A one-dimensional cluster ABCD with contact forces

The real line holds one particle A of mass 3, one particle B of mass 4, one particle C of mass 4 and a fixed centre D. H = Σpᵢ²/2mᵢ + Σgᵢⱼδ(xᵢ − xⱼ) over six pairs (ħ = 1), where g(AB) = 2, g(AC) = 1, g(AD) = −3, g(BC) = −2, g(BD) = −4 and g(CD) = −2. Is ABCD stable, and where is the bottom E of its spectrum?

Decimal bounds, including those on the margin of stability, are rounded outwards (lower ones down, upper ones up). Percentages come from the printed bounds.

A pair of reduced mass μ has the cusp exp(−κ|x|), with κ = −μg: κ(AB) = −2 × 12/7 = −24/7, κ(AC) = −1 × 12/7 = −12/7, κ(AD) = 3 × 3 = 9, κ(BC) = 2 × 2 = 4, κ(BD) = 4 × 4 = 16 and κ(CD) = 2 × 4 = 8. So AD is bound at −½ × 9 × 3 = −27/2, BC is bound at −½ × 4 × 2 = −4, BD is bound at −½ × 16 × 4 = −32 and CD is bound at −½ × 8 × 2 = −8.

Share each particle's kinetic energy equally among its attractive pairs (one for A, two for B, two for C), which then have reduced masses μ(AD) = 3, μ(BC) = 4, μ(BD) = 8 and μ(CD) = 8. Dropping the AB and AC repulsion leaves E ≥ −Σμg²/2 = −203/2 = −101.5000.

Barta: E is at least the least Hψ/ψ of any positive ψ. The product ψ of the six cusps cancels every δ, and decays in each gap at the rate a = Σκ of the pairs spanning it. With vᵢ = −∂ᵢ ln ψ/mᵢ, the twelve orderings up to reflection have
ordering | a | v | Hψ/ψ = −Σ½mv² | probability, rounded to sum to 1
ABCD | 27/7, 191/7, 33 | −9/7, −41/7, −10/7, 0 | −7367/98 | 0.0501
ABDC | 27/7, 191/7, 72/7 | −9/7, −41/7, 0, 18/7 | −8263/98 | 0.1606
ACBD | 27/7, 123/7, 33 | −9/7, −24/7, −27/7, 0 | −5463/98 | 0.0777
ACDB | 27/7, 123/7, 116/7 | −9/7, −24/7, 0, 29/7 | −5911/98 | 0.1548
ADBC | 27/7, 132/7, 72/7 | −9/7, 0, 15/7, 18/7 | −2439/98 | 0.2324
ADCB | 27/7, 132/7, 116/7 | −9/7, 0, 4/7, 29/7 | −3671/98 | 0.1442
BACD | 116/7, 191/7, 33 | −29/7, −25/7, −10/7, 0 | −5639/98 | 0.0116
BADC | 116/7, 191/7, 72/7 | −29/7, −25/7, 0, 18/7 | −6535/98 | 0.0374
BCAD | 116/7, 132/7, 33 | −29/7, −4/7, −33/7, 0 | −6695/98 | 0.0169
BDAC | 116/7, 123/7, 72/7 | −29/7, 0, 17/7, 18/7 | −5527/98 | 0.0580
CABD | 72/7, 123/7, 33 | −18/7, −17/7, −27/7, 0 | −5079/98 | 0.0291
CBAD | 72/7, 132/7, 33 | −18/7, −15/7, −33/7, 0 | −5463/98 | 0.0272
The least value, in ABDC, proves E ≥ −8263/98 ≥ −84.3164. The probabilities go as 1/Πa, and averaging with their unrounded values gives E ≤ −52.7710.

The v need not be a gradient. Squaring ∂ᵢ + mᵢvᵢ proves E ≥ −max Σ½mv² whenever the separation speeds of two neighbours, before and after their exchange, add up to at least −2g: −4 for AB, −2 for AC, 6 for AD, 4 for BC, 8 for BD and 4 for CD. The centre D keeps v = 0. The optimum rounds to this, with v reversed and negated in mirror images.
ordering | v | Σ½mv²
ABCD | −0.62, −5.09, −1.27, 0 | 55.6186
ABDC | −0.67, −4.48, 0, 2.73 | 55.71995
ACBD | −0.85, −3.79, −3.61, 0 | 55.87615
ACDB | −0.76, −2.85, 0, 4.39 | 55.6556
ADBC | −1.56, 0, 3.52, 3.69 | 55.6634
ADCB | −1.51, 0, 1.15, 4.98 | 55.66595
BACD | −4.03, −3.56, −1.44, 0 | 55.6394
BADC | −3.41, −3.6, 0, 2.56 | 55.8034
BCAD | −3.55, −0.37, −4.49, 0 | 55.71895
BDAC | −4.17, 0, 2.4, 2.49 | 55.818
CABD | −3.1, −2.16, −3.83, 0 | 55.5562
CBAD | −2.93, −2.11, −4.44, 0 | 55.6444
In ABDC, for instance, AB has −3.81 − 0.19 = −4 with BADC, BD has 4.48 + 3.52 = 8 with ADBC and DC has 2.73 + 1.27 = 4 with ABCD. Hence E ≥ −55.87615.

For an upper bound, let the rate in a gap depend freely on the two groups that it separates: a = 3.4 for A–BCD, 17.5 for B–ACD, 11.4 for C–ABD, 31.6 for D–ABC, 23.9 for AB–CD, 16.6 for AC–BD and 23.2 for AD–BC.
ordering | probability | v | Σ½mv² | contacts Σga
ABCD | 0.0668 | −17/15, −5.125, −1.925, 0 | 61.87 | 6.8 − 47.8 − 63.2 = −104.2
ABDC | 0.1851 | −17/15, −5.125, 0, 2.85 | 70.70 | 6.8 − 95.6 − 22.8 = −111.6
ACBD | 0.0962 | −17/15, −3.3, −3.75, 0 | 51.83 | 3.4 − 33.2 − 126.4 = −156.2
ACDB | 0.1736 | −17/15, −3.3, 0, 4.375 | 61.99 | 3.4 − 33.2 − 70 = −99.8
ADBC | 0.1907 | −17/15, 0, 2.95, 2.85 | 35.58 | −10.2 − 92.8 − 22.8 = −125.8
ADCB | 0.1242 | −17/15, 0, 1.425, 4.375 | 44.27 | −10.2 − 46.4 − 35 = −91.6
BACD | 0.0130 | −4.375, −32/15, −1.925, 0 | 52.52 | 35 + 23.9 − 63.2 = −4.3
BADC | 0.0360 | −4.375, −32/15, 0, 2.85 | 61.35 | 35 − 71.7 − 22.8 = −59.5
BCAD | 0.0134 | −4.375, −1.425, −2.8, 0 | 54.10 | −35 + 23.2 − 94.8 = −106.6
BDAC | 0.0518 | −4.375, 0, 26/15, 2.85 | 59.03 | −70 − 49.8 + 11.4 = −108.4
CABD | 0.0287 | −2.85, −26/15, −3.75, 0 | 48.88 | 11.4 + 33.2 − 126.4 = −81.8
CBAD | 0.0205 | −2.85, −2.95, −2.8, 0 | 45.41 | −22.8 + 46.4 − 94.8 = −71.2
The unrounded entries give E ≤ −54.1286, and sums of 3, 8 and 24 such functions give −54.3460, −54.7329 and −54.8760 (1.1 s).

Against E ≤ −54.8760, relative gaps are 85% for shared kinetic energy, 54% for Barta and 1.5% for the unrounded v, whose bound is −55.7024 (30 ms). Dropping the AB repulsion lowers that to −63.120. Dropping the AC repulsion lowers that to −58.499. Uncertified, the optimum's multipliers (and the trial state) give probability 0.212 (0.196) to ABDC, 0.195 (0.182) to ACDB and 0.147 (0.169) to ADBC, the trial state's three likeliest orderings, while ⟨δ⟩ is 2.00 (2.32) for AB, 1.96 (2.19) for AC, 3.89 (3.86) for AD, 8.59 (8.25) for BC, 16.82 (16.77) for BD and 10.62 (10.76) for CD.

The same bound on the fragments gives thresholds of at least −54.1838 for A + BCD, at least −36.7569 for C + ABD, −32 for AC + BD, at least −17.9494 for B + ACD, −35/2 for AD + BC, −8 for AB + CD and at least −4.0001 for D + ABC. So ABCD is stable, by at least 0.6922, or about 1.3% of |E|.